A stack of three layers of electrons

Fermions with the Coulomb interaction fill parallel planes, each with density 1/(πr_s²) and a neutralizing background in that plane, with no tunnelling. In Hartree units, we bound the ground-state energy per particle, ε, for d = 1, 1.5 and 4.

Layer | Height z | Charge | r_s | Flavours | Principal masses
1 | 0 | −1 | 1.5 | 6 | 5, 45
2 | d | −1 | 1.5 | 4 | 1
3 | 2d | −1 | 1.5 | 4 | 2

Bounds on ε are rounded outwards (lower ones down, upper ones up). Gaps and the trial's gain come from the printed numbers.

A layer with ν flavours has kinetic energy at least t = 1/(ν m r_s²), and its Fermi sea has the exchange energy −8/(3π√ν r_s), with m the masses' geometric mean and exchange reduced by the ellipse. From above, each layer is independently a sea, a polarized sea or a crystal (a polarized determinant of Gaussians on a triangular lattice). Let x be its share of the particles.

Layer | Share x | t | Exchange | Best state | Kinetic | Potential
1 | 1/3 | 0.00494 | −0.215 | crystal | 0.0855 | −0.6495
2 | 1/3 | 0.1111 | −0.283 | sea | 0.1111 | −0.2829
3 | 1/3 | 0.0556 | −0.283 | polarized | 0.2222 | −0.5659
So Σxt = 0.0572 and ε ≤ −0.359.

From below (Onsager, Lieb–Narnhofer), smear each charge of layer i, and its background, over a ball of radius Rᵢ, and let zᵢⱼ be the layers' distances. By Newton's theorem that can only lower repulsion. The smeared energy is positive, once the self-energies 3x/(5R) are added. A sheet's potential is −2πn|z|, so unsmearing the backgrounds costs xᵢ⟨|zᵢⱼ + h − h′| − zᵢⱼ⟩/r_s,j² for each ordered pair of layers, h and h′ being heights in their balls. Within a layer that's 18xR/(35r_s²). For hollow shells 3/5 and 18/35 become 1/2 and 2/3.

d = 1 | 1 | 2 | 3
R | 1.32 | 1.18 | 1.32
R/r_s | 0.88 | 0.79 | 0.88
self-energy | 0.1515 | 0.1695 | 0.1515
own background | 0.1006 | 0.0899 | 0.1006
The overlap 1–2 (1.32 + 1.18 > 1) costs 0.0220, 2–3 (1.18 + 1.32 > 1) costs 0.0220 and 1–3 (1.32 + 1.32 > 2) costs 0.0003. So ε ≥ 0.0572 − 0.4725 − 0.2911 − 0.0443, which certifies −0.751.

d = 1.5 | 1 | 2 | 3
R | 1.46 | 1.35 | 1.46
R/r_s | 0.97 | 0.90 | 0.97
self-energy | 0.1370 | 0.1481 | 0.1370
own background | 0.1112 | 0.1029 | 0.1112
The overlap 1–2 (1.46 + 1.35 > 1.5) costs 0.0078 and 2–3 (1.35 + 1.46 > 1.5) costs 0.0078. So ε ≥ 0.0572 − 0.4221 − 0.3253 − 0.0156, which certifies −0.706.

d = 4 | 1 | 2 | 3
R | 1.62 | 1.62 | 1.62
R/r_s | 1.1 | 1.1 | 1.1
self-energy | 0.1235 | 0.1235 | 0.1235
own background | 0.1234 | 0.1234 | 0.1234
No two layers' balls overlap. So ε ≥ 0.0572 − 0.3705 − 0.3702, which certifies −0.684.

ε ≥ | d = 1 | d = 1.5 | d = 4
equal shells | −0.789 (R = 1) | −0.738 (R = 1.12) | −0.713 (R = 1.3)
unequal shells | −0.787 | −0.737 | −0.713
unequal balls | −0.751 | −0.706 | −0.684
best gap/0.416, the trial's gain over Σxt | 94% | 83% | 78%